Barta's bound for the XY model on a closed ladder of 5 rungs with crossed diagonals

For 10 spins 1/2, H = Σ (−SᵢˣSⱼˣ − SᵢʸSⱼʸ) over 25 bonds: the path 1–2–…–10, 1–5, 1–6, 1–7, 1–10, 2–6, 2–7, 2–8, 3–7, 3–8, 3–9, 4–8, 4–9, 4–10, 5–9, 5–10, 6–10. Bound the lowest energy E with total Sᶻ = 0, and the step from E to the lowest energy with Sᶻ = 1.

Bounds are rounded outwards (lower ones down, upper ones up) unless marked “about”. Errors and the step's range come from the printed bounds.

Every exchange element is −1/2, though the graph has odd loops, so E ≥ min Hψ/ψ for any ψ > 0 on the 252 configurations with 5 spins down. If a counts antiparallel bonds, ψ = 1 has Hψ/ψ = −0.5a. As a is at most 17 and averages 25×2×5×5/(10×9) = 125/9, −8.5 ≤ E ≤ −6.944.

Take ψ = tᵃ with t = 1.07. Exchanging an antiparallel bond's spins adds −½t^(the change in a) to the diagonal energy. The worst configuration at each a:
a | configurations | down spins of the worst | Hψ/ψ
17 | 20 | {1,3,4,6,8} | −½(5 + 8t⁻² + 4t⁻⁴) ≥ −7.520
15 | 112 | {1…5} | −½(15) ≥ −7.500
13 | 100 | {1,2,3,5,6} | −½(t⁴ + 4t² + 7 + t⁻⁴) ≥ −6.827
9 | 20 | {1,2,3,6,7} | −½(8t⁴ + 1) ≥ −5.744
So E ≥ −7.520.

For comparison, a star of d bonds with Sᶻ = m has its lowest level at −Δ/4 − ½√((d+1)²/4 + (Δ² − 1)m²) if |m| ≤ (d − 1)/2, where Δ = 0 is the zz coupling. Its polarized states, at Δd/4, lie higher. H is half the sum of the stars of 5 bonds around every site, with the minima −6/4, so E ≥ ½(−10×1.5) = −7.5.

The eigenvector certifies −7.14198 ≤ E ≤ −7.14197. Barta's and Rayleigh's bounds, each optimized, with parameters counted after symmetry and errors relative to that upper end:
  tᵃ (1 parameter): −7.501 (5.0%) and −7.1342 (0.11%)
  a factor per bond (2 parameters): −7.183 (0.57%) and −7.14179 (0.0025%)
  + pairs at distance 2 (2 parameters): −7.183 (0.57%) and −7.14179 (0.0025%)
Rayleigh's best t is about 1.125, and at its unrounded value Barta's bound is about −7.501.

With 4 spins down, such functions give [−6.878, −6.84788]. So by them alone the step lies between −6.878 + 7.14179 = 0.26379 and −6.84788 + 7.183 = 0.33512. That sector's eigenvector certifies [−6.84798, −6.84797], and the two eigenvectors narrow the difference to [0.29399, 0.29401].